The kinetic energy of PH₂⁺ from energy bounds alone

PH₂⁺ lies in the yz plane, with z pointing from P along the bisector of its two equal bonds. It has P–H = 1.44 Å and ∠HPH = 92°. Ĥ is the Coulomb Hamiltonian of 6 electrons (10 more are frozen) in 10 orbitals: 4a₁² 2b₂² 5a₁² of Hartree–Fock (RHF) in cc-pVDZ, and the span of their 7 most occupied MP2 natural virtuals. Its rounded integrals define a finite-basis problem, not the continuum one. Energies are in mEh, with totals counted from E(RHF) = −341.529 Eh. The Fock levels are 4a₁ −1135 (71% on P), 2b₂ −821 (53% on H), 5a₁ −727 (82% on P), 2b₁ −230 (100% on P), 3b₂ 18 (56% on P), 6a₁ 198 (52% on H), 7a₁ 320, 3b₁ 364, 1a₂ 369 and 4b₂ 430. Percentages are uncertified weights of orbitals on sets of like atoms and, below, of vectors in excitations i → a of the RHF determinant (only the largest are listed).

ψ is the lowest of 1294 ¹A₁ states (in C₂v), and A is the kinetic energy, ½Σp² over the 6 active electrons (in Eh). Operators are projected on these states. Enclose ⟨A⟩ in ψ from the concavity of the lowest energy of Ĥ + λA, using a sharp floor under the second level and these trial states, found anew at each λ in fixed orbitals: configuration interaction truncated by excitation rank. Bounds are rounded outwards. Widths are taken from the printed bounds; other table entries, intermediate steps and diagnostics use unrounded values.

As exceptions, the worked example's bounds on ⟨A⟩, its δ, each λ* and ratios quoted in the text come from the printed numbers. The Ritz bound U is rounded up, and Temple's L down.

Shell by shell, RHF gives 2×1.652 (4a₁) + 2×1.137 (2b₂) + 2×1.482 (5a₁) ≈ 8.54. A's spectrum lies between A₋ = 5 and A₊ = 16.5. With ψ as a trial state, the lowest ¹A₁ level of Ĥ + λ(A − 8.5) obeys E₀(λ) ≤ E₀(0) + λ(⟨A⟩ − 8.5). So ⟨A⟩ is enclosed by a Ritz bound U ≥ E₀(0) and Temple's L = E − σ²/(β − E) ≤ E₀(±λ), where E and σ are a trial state's mean energy and spread. β is the second level (at λ = 0, 87% 5a₁² → 2b₁²) rounded down, and is proved by an untimed Cholesky factorization after lifting the lowest state. λ is in mEh per Eh.

CISDT (306 functions) has U = −90.0. At λ = 100, L = −106.45 − 80.227²/(333 + 106.45) ≈ −121.1, so ⟨A⟩ ≥ 8.5 + (−121.1 + 90.0)/100 ≈ 8.1. At λ = −100, L = −139.97 − 97.456²/(87 + 139.97) ≈ −181.9, so ⟨A⟩ ≤ 8.5 + (−90.0 + 181.9)/100 ≈ 9.5.
λ | E | σ | β | L | ⟨A⟩
−200 | −278.4 | 97.9 | −135 | −345.3 | ≤ 9.8
−100 | −140.0 | 97.5 | 87 | −181.9 | ≤ 9.5
−50 | −105.4 | 97.8 | 170 | −140.2 | ≤ 9.6
−20 | −94.1 | 96.3 | 213 | −124.3 | ≤ 10.3
0 | −90.0 | 94.5 | 238 | −117.3 | –
20 | −88.7 | 92.2 | 261 | −113.0 | ≥ 7.3
50 | −91.2 | 88.0 | 292 | −111.4 | ≥ 8.0
100 | −106.4 | 80.2 | 333 | −121.1 | ≥ 8.1
200 | −171.8 | 68.3 | 378 | −180.3 | ≥ 8.0

Summed over excited states, the uncertified curvature −E₀″(0) is χ = 2×0.609²/782 (56% 5a₁ → 7a₁) + 2×1.07²/979 (38% 2b₂ → 4b₂) + 2×0.573²/1015 (18% 2b₂ 5a₁ → 2b₁ 1a₂) + 2×0.615²/1042 (20% 4a₁² → 2b₁²) + … ≈ 0.00653. If the uncertainty δ = U − L(0) = 27.3 and χ stayed constant, ±λ would give a width of 2δ/λ + χλ, which is least, 1.2, at λ* = √(54.6/0.00653) ≈ 91. Of the actual 1.4, rounding aside, about 54% comes from curvature, 41% from the errors of L and the rest from the error of U.

For each trial space, trying round λ in a range set by λ*, the excitation gap and A's spread, and with the width in units of 0.101, the distance from RHF's 8.544 to the uncertified true 8.645:
trial | dimension | ms each | δ | λ* | best λ tried | lower | upper | width
RHF | 1 | <0.1 | 560 | 410 | 200, −50 | A₋ | A₊ | 110
CISD | 74 | 0.4 | 34 | 100 | 100, −50 | 7.9 | 9.8 | 19
CISDT | 306 | 3 | 27 | 91 | ±100 | 8.1 | 9.5 | 14
CISDTQ | 786 | 35 | 0.66 | 14 | 20, −10 | 8.54 | 8.75 | 2.1
CISDTQ5 | 1158 | 120 | 0.35 | 10 | ±10 | 8.57 | 8.72 | 1.5

From CISDT to CISDTQ5, δ shrinks 77-fold and the width 9.3-fold. The RHF value, 8.544, is first excluded by CISDTQ5, and that proves that correlation in this space raises ⟨A⟩ by 0.02 to 0.18 Eh. Of the uncertified shift, 0.101, changes of occupation (chiefly 4a₁ −0.035, 2b₂ −0.044, 5a₁ −0.073, 2b₁ +0.053 and 3b₂ +0.036) supply 0.079. The other 0.022 is off-diagonal, A_pq times the density matrix, with its largest terms from 4a₁–6a₁ (2×0.850×0.0218 ≈ 0.037), 2b₂–3b₂ (2×0.501×0.0261 ≈ 0.026) and 2b₂–4b₂ (2×0.783×(−0.0122) ≈ −0.019).

Varying ∠HPH, with new orbitals, CISDTQ5 gives:
∠HPH | RHF value | β − U | δ | λ | lower | upper
92° | 8.54 | 331 | 0.35 | ±10 | 8.57 | 8.72
120° | 8.54 | 263 | 0.48 | ±10 | 8.55 | 8.72
140° | 8.52 | 207 | 0.72 | ±10 | 8.51 | 8.74
160° | 8.49 | 145 | 1.2 | ±20 | 8.45 | 8.76